³⁵Cl in the d5/2–s1/2–d3/2 shell model with a Gaussian force

³⁵Cl is modelled as nine protons and ten neutrons outside an inert ¹⁶O core, in the finite basis of the orbits 0d5/2, 1s1/2 and 0d3/2 at ε = 0, 0.9 and 5.1 MeV. They interact only through the force v exp(−r₁₂²/(0.8 b)²), for oscillator orbitals of length b, with v = −40, −40, 8 and 8 MeV in triplet-even, singlet-even, triplet-odd and singlet-odd states. Bound the ground-state energy E, the lowest of 1,935 levels.

After allowing for any numerical error, bounds are rounded outwards (lower ones down, upper ones up). Gaps come from the printed numbers, and each set of other percentages is rounded to sum to 100%, counting any unlisted rest.

Diagonal elements of the interaction V, in MeV:
d5/2–d5/2, J = 0…5: −2.22, −1.17, −0.57, −0.91, −0.28, −1.87
d5/2–s1/2, J = 2, 3: −0.59, −1.74 (T = 0) and −0.97, 0.17 (T = 1)
d5/2–d3/2, J = 1…4: −2.88, −1.48, −0.77, −1.87 (T = 0) and 0.29, −0.18, 0.12, −1.47 (T = 1)
s1/2–s1/2, J = 0, 1: −2.06, −2.06
s1/2–d3/2, J = 1, 2: −1.74, −0.97 (T = 0) and 0.17, −0.59 (T = 1)
d3/2–d3/2, J = 0…3: −1.38, −1.04, −0.32, −1.54
Between J = 0 pairs in d5/2, s1/2, d3/2, V ≈ [−2.22, −0.76, −2.05; −0.76, −2.06, −0.62; −2.05, −0.62, −1.38].

Average over all determinants of protons (d5/2)⁶ (s1/2)² (d3/2)¹, neutrons (d5/2)⁶ (s1/2)² (d3/2)². Pair counts times means of the unrounded V, isospin 0 then 1, are 21·(−1.4482) + 45·(−0.5039) for d5/2–d5/2, 12·(−1.2587) + 36·(−0.3047) for d5/2–s1/2, 9·(−1.5933) + 27·(−0.5161) for d5/2–d3/2, 3·(−2.0580) + 3·(−2.0580) for s1/2–s1/2, 3·(−1.2587) + 9·(−0.3047) for s1/2–d3/2 and 1.25·(−1.3901) + 1.75·(−0.4958) for d3/2–d3/2. With Σε = 18.9, this centroid gives E ≤ −110.00.

H is the sum over 171 pairs of V + (ε₁ + ε₂)/18, whose lowest eigenvalues, with their (J, T), are at least −4.125 (0, 1), −4.116 (1, 0), −2.504 (3, 0) and −2.399 (2, 1). So E ≥ 171·(−4.125) ≥ −705.38. By Sasaki's bound one pair state holds at most (19 − 1)/2 = 9 pairs, so filling the multiplets gives E ≥ 27·(−4.125) + 27·(−4.116) + 63·(−2.504) + 54·(−2.399) ≥ −509.81.

Minimizing ⟨H⟩ over two-body density matrices that obey necessary conditions gives a lower bound. Coupled to good angular momentum, the matrix has 63 entries, with ⟨T²⟩ ≥ 3/4. D, Q and G require ⟨O†O⟩ ≥ 0 for O = aa, a†a† and a†a, and T1 and T2 require ⟨O†O + OO†⟩ ≥ 0 for a†a†a† and a†a†a, in blocks labelled by the rank and isospin of O. Where a row's optimum clearly violates a block not yet imposed, one is named.
conditions | blocks, largest size | E ≥ | gap | violated eigenvalue | time
D | 10, 5 | −705.35 | 15991% | G(1, 0): −15 | 30 ms
DQ | 20, 5 | −132.16 | 499% | G(1, 0): −1.1 | 40 ms
DG | 22, 8 | −118.37 | 126% | Q(0, 1): −0.16 | 70 ms
DQG | 32, 8 | −116.24 | 69% | T2(3/2, 1/2): −0.070 | 90 ms
+T1 | 45, 22 | −116.24 | 69% | T2(3/2, 1/2): −0.070 | 0.2 s
+T2 | 60, 66 | −115.46 | 48% | – | 0.7 s
From above, Hartree–Fock (0.1 s) gives −111.21 and diagonalization (1,935 states, 0.3 s) gives −113.70. So −115.46 ≤ E ≤ −113.70 MeV, with the lower bound from the +T2 row, whose own certificate isn't printed. Gaps to that upper bound are shares of 3.70 MeV, the trial state's gain below the centroid.

In the trial state, the DQG certificate's squares make up its gap of 2.54 MeV (G 82%, Q 18%). Of its 12 G blocks, these matter most. Listed, from unrounded values, are the lowest eigenvalue at the DQ optimum, the MeV lost if the block is dropped, its squares' value in the trial state, and the main transitions in its leading square.
block | eigenvalue | loss | value | transitions
(1, 0) | −1.15 | 3.5 | 0.50 | 66% d5/2→d5/2, 21% d3/2→d5/2, 8% s1/2→s1/2
(1, 1) | −0.13 | 0.89 | 0.63 | 54% d3/2→d5/2, 22% d5/2→d5/2, 14% s1/2→s1/2
(3, 0) | −1.15 | 0.78 | 0.48 | 48% d5/2→d5/2, 29% d3/2→d5/2, 19% d3/2→d3/2
(2, 0) | −0.63 | 0.47 | 0.31 | 47% d3/2→d5/2, 32% d3/2→s1/2, 7% d5/2→s1/2
(4, 0) | −0.63 | 0.026 | 0.09 | 86% d3/2→d5/2, 13% d5/2→d3/2
(0, 1) | 0.27 | 0.010 | 0.04 | 84% d5/2→d5/2, 11% s1/2→s1/2, 5% d3/2→d3/2
(2, 1) | −0.06 | 0.0095 | 0.04 | 41% d3/2→s1/2, 37% d3/2→d5/2, 15% s1/2→d5/2

The orbits' occupations (uncertified), and the number of pairs in the fullest J = 0 isotriplet, with I the total spin:
optimum | d5/2 | s1/2 | d3/2 | pairs | ⟨I²⟩
DQ | 10.52 | 3.54 | 4.94 | 11.37 | −74.3
DQG | 11.29 | 3.69 | 4.02 | 3.49 | 0.03
+T1 | 11.29 | 3.69 | 4.02 | 3.49 | 0.03
+T2 | 11.33 | 3.78 | 3.89 | 3.30 | 0.4
Hartree–Fock | 11.80 | 3.88 | 3.31 | 2.91 | 9.7
diagonalization | 11.57 | 3.86 | 3.57 | 3.05 | 3.8
The +T2 optimum is still no state, as an odd number of nucleons has ⟨I²⟩ ≥ 3/4.

The lowest level of each of these spins, with the same H, has these two lower bounds and upper bound:
I | DQG | +T2 | E ≤
1/2 | −116.19 | −115.45 | −111.34
3/2 | −115.92 | −115.17 | −113.70
5/2 | −115.44 | −114.62 | −111.74
7/2 | −114.71 | −113.81 | −111.61
9/2 | −113.69 | −112.71 | −110.34
11/2 | −112.35 | −111.32 | −107.85
13/2 | −110.65 | −109.56 | −107.34
These figures can't order I = 1/2, 5/2 or 7/2 against I = 3/2. Above the I = 3/2 level, I = 9/2 lies at 0.99 to 4.83, I = 11/2 lies at 2.38 to 7.32 and I = 13/2 lies at 4.14 to 7.83 MeV.